One electron on the bare nuclei of C₃H₄N₂O (SMILES O=C=NC1CN1)

The 10 nuclei of C₃H₄N₂O are fixed by this idealized Z-matrix, in bohr and degrees:
O1
C2 O1 2.2
N3 C2 2.2 O1 180
C4 N3 2.75 C2 113
C5 C4 2.85 N3 118 C2 110
N6 C5 2.75 C4 59 N3 100
H7 C4 2.05 N3 119 C2 −45
H8 C5 2.05 C4 118 N6 105
H9 C5 2.05 C4 119 N6 −105
H10 N6 1.95 C4 108 C5 105
One nonrelativistic electron in ℝ³ has H = −½Δ − Σ Zᵢ/rᵢ in atomic units. We enclose the deepest levels of this ion, C₃H₄N₂O⁴³⁺.

Bounds are rounded outwards (lower ones down, upper ones up). Percentages come from the printed numbers.

Near a nucleus Z, the other 9 attract by Φ + U₁ + U₂ + …, where the multipole Uₗ has the angular mean square (Mₗrˡ)²/(2l+1), so M₁ is the field. Its 1s level should be near e = −Z²/2 − Φ. Distances are shown rounded, but all sums use them unrounded.
O1: Φ = 6/2.2 + 7/4.4 + 6/6.03 + 6/7.96 + 7/8.60 + 1/6.26 + 1/9.19 + 1/8.18 + 1/8.82 ≈ 7.385, so e ≈ −39.385. The fields, 1.2 from C2, 0.36 from N3, 0.16 from C4, 0.095 from N6 and 5 more, combine to M₁ = 1.98; M₂ = 0.688 and M₃ = 0.279.
C2: Φ = 8/2.2 + 7/2.2 + 6/4.14 + 6/6.20 + 7/6.52 + 1/4.83 + 1/7.68 + 1/6.48 + 1/6.63 ≈ 10.952, so e ≈ −28.952. The fields, 1.7 from O1, 1.4 from N3, 0.35 from C4, 0.16 from N6 and 5 more, combine to M₁ = 0.592; M₂ = 1.48 and M₃ = 0.049.
N3: Φ = 8/4.4 + 6/2.2 + 6/2.75 + 6/4.80 + 7/4.57 + 1/4.15 + 1/6.57 + 1/5.18 + 1/4.45 ≈ 10.321, so e ≈ −34.821. The fields, 1.2 from C2, 0.79 from C4, 0.41 from O1, 0.34 from N6 and 5 more, combine to M₁ = 1.48; M₂ = 0.722 and M₃ = 0.340.
C4: Φ = 8/6.03 + 6/4.14 + 7/2.75 + 6/2.85 + 7/2.76 + 1/2.05 + 1/4.22 + 1/4.24 + 1/3.84 ≈ 11.185, so e ≈ −29.185. The fields, 0.93 from N3, 0.92 from N6, 0.74 from C5, 0.35 from C2 and 5 more, combine to M₁ = 1.09; M₂ = 0.492 and M₃ = 0.274.
C5: Φ = 8/7.96 + 6/6.20 + 7/4.80 + 6/2.85 + 7/2.75 + 1/4.22 + 2×1/2.05 + 1/3.90 ≈ 9.550, so e ≈ −27.550. The fields, 0.93 from N6, 0.74 from C4, 0.30 from N3, 0.24 from H8 and 5 more, combine to M₁ = 1.68; M₂ = 0.385 and M₃ = 0.210.
N6: Φ = 8/8.60 + 6/6.52 + 7/4.57 + 6/2.76 + 6/2.75 + 3×1/4.09 + 1/1.95 ≈ 8.986, so e ≈ −33.486. The fields, 0.79 from C5, 0.79 from C4, 0.34 from N3, 0.26 from H10 and 5 more, combine to M₁ = 1.86; M₂ = 0.347 and M₃ = 0.168.

Cutting space into disjoint balls and their exterior, with Neumann conditions, lowers every level. For a nucleus alone in a ball of radius d, the slopes of hydrogen's regular s and p solutions at Zd give floors, in units of Z²: O (d = 1) has its first two levels above −0.501×64 and −0.159×64; N (d = 0.8) has its first two levels above −0.503×49 and −0.181×49; C (d = 0.8) has its first two levels above −0.509×36 and −0.193×36; H (d = 0.6) has no level under −2.557. In C2's ball the others attract by at most Σ Z/(distance − 0.8) ≈ 8/1.4 + 7/1.4 + 6/3.34 + 6/5.40 + 7/5.72 + 1/4.03 + 1/6.88 + 1/5.68 + 1/5.83, which rounds up to 15.6. The exterior's potential is harmonic, so it is lowest on some ball's surface. For each ball, here are that attraction, the floors under its first two levels, and the floor under the potential on its surface.
ball | others | first | second | surface
O1 | 10.7 | −42.8 | −20.9 | −18.7
C2 | 15.6 | −34.0 | −22.6 | −23.1
N3 | 14.0 | −38.7 | −22.9 | −22.8
C4 | 15.2 | −33.6 | −22.2 | −22.7
C5 | 12.8 | −31.2 | −19.8 | −20.3
N6 | 11.9 | −36.6 | −20.8 | −20.7
H10 (the worst H) | 13.4 | −16.0 | – | −15.1
So at most 6 levels lie under ρ = −23.1, set by C2's surface, and the ground energy is at least −42.8, against −968 for the united atom.

With that count, Temple's lower bound lies about σ²/(−23.1 − e) under the energy of a trial function with variance σ². A plain 1s has σ² ≈ M₁²/Z² + 9M₂²/2Z⁴ + 45M₃²/Z⁶. The factor 1 + Σ Uₗ(1/(lZ²) + r/((l+1)Z)), over l ≤ L, cancels those multipoles and gains about 9M₁²/4Z⁴ + 15M₂²/2Z⁶ + 525M₃²/8Z⁸.
O1: σ² ≈ 1.98²/64 + 0.688²/910 + 0.279²/5825 ≈ 0.062, and with every remainder bounded it is at most 0.063, costing 0.063/16.3 = 0.0039. Polarizing gains 0.0022 + 1.4×10⁻⁵ + 3.0×10⁻⁷, and leaves σ² ≤ 0.00076, 6.0×10⁻⁵, 4.1×10⁻⁵ for L = 1, 2, 3.
C2: σ² ≈ 0.592²/36 + 1.48²/288 + 0.049²/1037 ≈ 0.017, and with every remainder bounded it is at most 0.018, costing 0.018/5.85 = 0.0031. Polarizing gains 0.00061 + 0.00035 + 9.4×10⁻⁸, and leaves σ² ≤ 0.0082, 0.00017, 0.00017 for L = 1, 2, 3.
N3: σ² ≈ 1.48²/49 + 0.722²/534 + 0.340²/2614 ≈ 0.046, and with every remainder bounded it is at most 0.046, costing 0.046/11.7 = 0.0039. Polarizing gains 0.0021 + 3.3×10⁻⁵ + 1.3×10⁻⁶, and leaves σ² ≤ 0.0011, 0.00011, 4.1×10⁻⁵ for L = 1, 2, 3.
C4: σ² ≈ 1.09²/36 + 0.492²/288 + 0.274²/1037 ≈ 0.034, and with every remainder bounded it is at most 0.035, costing 0.035/6.09 = 0.0057. Polarizing gains 0.0021 + 3.9×10⁻⁵ + 2.9×10⁻⁶, and leaves σ² ≤ 0.00098, 0.00015, 4.6×10⁻⁵ for L = 1, 2, 3.
C5: σ² ≈ 1.68²/36 + 0.385²/288 + 0.210²/1037 ≈ 0.079, and with every remainder bounded it is at most 0.080, costing 0.080/4.45 = 0.018. Polarizing gains 0.0049 + 2.4×10⁻⁵ + 1.7×10⁻⁶, and leaves σ² ≤ 0.0012, 0.00028, 0.00023 for L = 1, 2, 3.
N6: σ² ≈ 1.86²/49 + 0.347²/534 + 0.168²/2614 ≈ 0.071, and with every remainder bounded it is at most 0.071, costing 0.071/10.4 = 0.0068. Polarizing gains 0.0032 + 7.7×10⁻⁶ + 3.2×10⁻⁷, and leaves σ² ≤ 0.00047, 9.7×10⁻⁵, 8.3×10⁻⁵ for L = 1, 2, 3.

Lehmann's method treats the 6 functions together: if (H−λ)(H−ρ) is negative on the span of m of them, m levels lie between λ and ρ. Terms between sites are bounded by Cauchy–Schwarz. This and Ritz's upper bounds take 0.7 s of interval arithmetic. The table has each level's enclosure without polarization, its widths before rounding as L grows, and the best enclosure.
level | near | L=0 | widths at L=1, 2, 3 | best | width/Φ
1 | O1 | [−39.3888, −39.3848] | 5×10⁻⁵, 3×10⁻⁶, 2×10⁻⁶ | [−39.387071, −39.387068] | 4×10⁻⁵%
2 | N3 | [−34.8245, −34.8205] | 9×10⁻⁵, 8×10⁻⁶, 3×10⁻⁶ | [−34.822613, −34.822609] | 4×10⁻⁵%
3 | N6 | [−33.4926, −33.4857] | 4×10⁻⁵, 8×10⁻⁶, 7×10⁻⁶ | [−33.489007, −33.488999] | 9×10⁻⁵%
4 | C4 | [−29.1906, −29.1849] | 0.0002, 2×10⁻⁵, 7×10⁻⁶ | [−29.187069, −29.187060] | 8×10⁻⁵%
5 | C2 | [−28.9548, −28.9516] | 0.001, 4×10⁻⁵, 4×10⁻⁵ | [−28.95263, −28.95258] | 0.0005%
6 | C5 | [−27.568, −27.550] | 0.0003, 6×10⁻⁵, 5×10⁻⁵ | [−27.55514, −27.55508] | 0.0006%

The N levels spread over at least 1.33, from N3 up to N6. The C levels spread over at least 1.63, from C4 up to C5. To more digits C5's e is in [−27.5501411, −27.5501410], so level 6 lies between 0.00493 and 0.00500 below it. The balls' −42.8 was 8.7% too low.